Anisotropic intensity-dependent Rabi model: lowest level of a sector

A doublet (σz = ±1, σ₊ = σ₋† = |↑⟩⟨↓|) couples to an untruncated oscillator a. In units of a's quantum,
H = a†a + σz + 0.3(a√(a†a)σ₊ + √(a†a)a†σ₋) + 0.25(√(a†a)a†σ₊ + a√(a†a)σ₋).
Enclose the lowest energy E among the states that H connects to |0,↓⟩ (no quanta).

Bounds are rounded outwards (lower ones down, upper ones up). Gaps, misses and percentage errors come from the printed numbers.

a√(a†a)σ₊ annihilates |0,↓⟩, and √(a†a)a†σ₊ and √(a†a)a†σ₋ alternately generate |0,↓⟩, |1,↑⟩, |2,↓⟩, |3,↑⟩, |4,↓⟩, …. In this chain d(n) = ⟨n|H|n⟩ and β(n) = ⟨n−1|H|n⟩², counting sites from 0.
|2j,↓⟩: d(2j) = 2j − 1, β(2j) = 0.09(2j)².
|2j+1,↑⟩: d(2j+1) = (2j+1) + 1 = 2j + 2, β(2j+1) = 0.0625(2j+1)².
Thus d = −1, 2, 1, 4, 3, 6, 5, 8, … and β = 0, 0.0625, 0.36, 0.5625, 1.44, 1.5625, 3.24, 3.0625, ….

For any weight q > 0, a link can lower the energy by at most qψ(n)² + (β/q)ψ(n−1)², by a completed square. So H ≥ diag R, with R(n) = d(n) − q(n) − β(n+1)/q(n+1) and q(0) = 0. The weights q(2j) = 0.625(2j) and q(2j+1) = 0.625(2j+1) give
R(2j) = 2j − 1 − 0.625(2j) − 0.1(2j+1) = 0.55j − 1.1,
R(2j+1) = 2j + 2 − 0.625(2j+1) − 0.144(2j+2) = 0.462j + 1.087.
So R = −1.1, 1.087, −0.55, 1.549, 0, … and E ≥ R(0) = −1.1.

Now keep sites 0 to 3 exact. Beyond site 3, R(n) ≥ R(4) = 0 ≥ x = −1.0222, so there the pivots of H − x, eliminated inwards by p(n) = d(n) − x − β(n+1)/p(n+1), are at least q(n). From q(4) = 2.5, rounding down:
p(3): 5.0222 − 1.44/2.5 → 4.4462
p(2): 2.0222 − 0.5625/4.4462 → 1.8956
p(1): 3.0222 − 0.36/1.8956 → 2.8322
p(0): 0.0222 − 0.0625/2.8322 → 0.0001
All are positive, so E ≥ −1.0222. The state ψ = (100, −9, 3) has Σψ² = 10090 and Σdψ² = −10000 + 162 + 9 = −9829, and the links subtract 2(900√0.0625 + 27√0.36) ≥ 482.4, so ⟨H⟩ ≤ (−9829 − 482.4)/10090 ≤ −1.0219.

The coupling lowers the level by S = d(0) − E ≈ 0.0221. Each row is a separate certificate, whose pivots keep more digits than the worked ones.
last site kept | lower (pivots) | upper (chain cut there) | gap/S | time
1 | −1.0229 | −1.0206 | 0.10 | 4 ms
2 | −1.02222 | −1.02197 | 0.011 | 5 ms
3 | −1.022069 | −1.022056 | 5.9e-4 | 4 ms
4 | −1.0220646 | −1.0220634 | 5.4e-5 | 4 ms
5 | −1.022063963 | −1.022063899 | 2.9e-6 | 4 ms

The bound −1.1 misses by 353% of S, of which 22% is ⟨R⟩ − R(0) and 78% the dropped squares. Uncertified, ⟨a†a⟩ ≈ 0.00933 and ⟨σz⟩ ≈ −0.985.

Second-order perturbation theory about site 0 gives −1 − 0.0625/3 ≈ −1.020833, which is too high by 5.6% of S. Fourth order adds (0.0625/3²)(0.0625/3 − 0.36/2) ≈ −0.001105, and the sum, −1.021938, is too high by 0.57% of S. Without the odd links (rotating-wave approximation) the lowest level is the unpaired |0,↓⟩, at −1, which is too high by 100% of S.

With the couplings scaled by λ, new round weights, and the miss and S taken from each row's upper bound:
λ | bound from the least R | E | its miss/S
0.25 | −1.00625 | [−1.00131, −1.00130] | 381%
0.5 | −1.02500 | [−1.00528, −1.00527] | 374%
1.5 | −1.2250 | [−1.0543, −1.0542] | 315%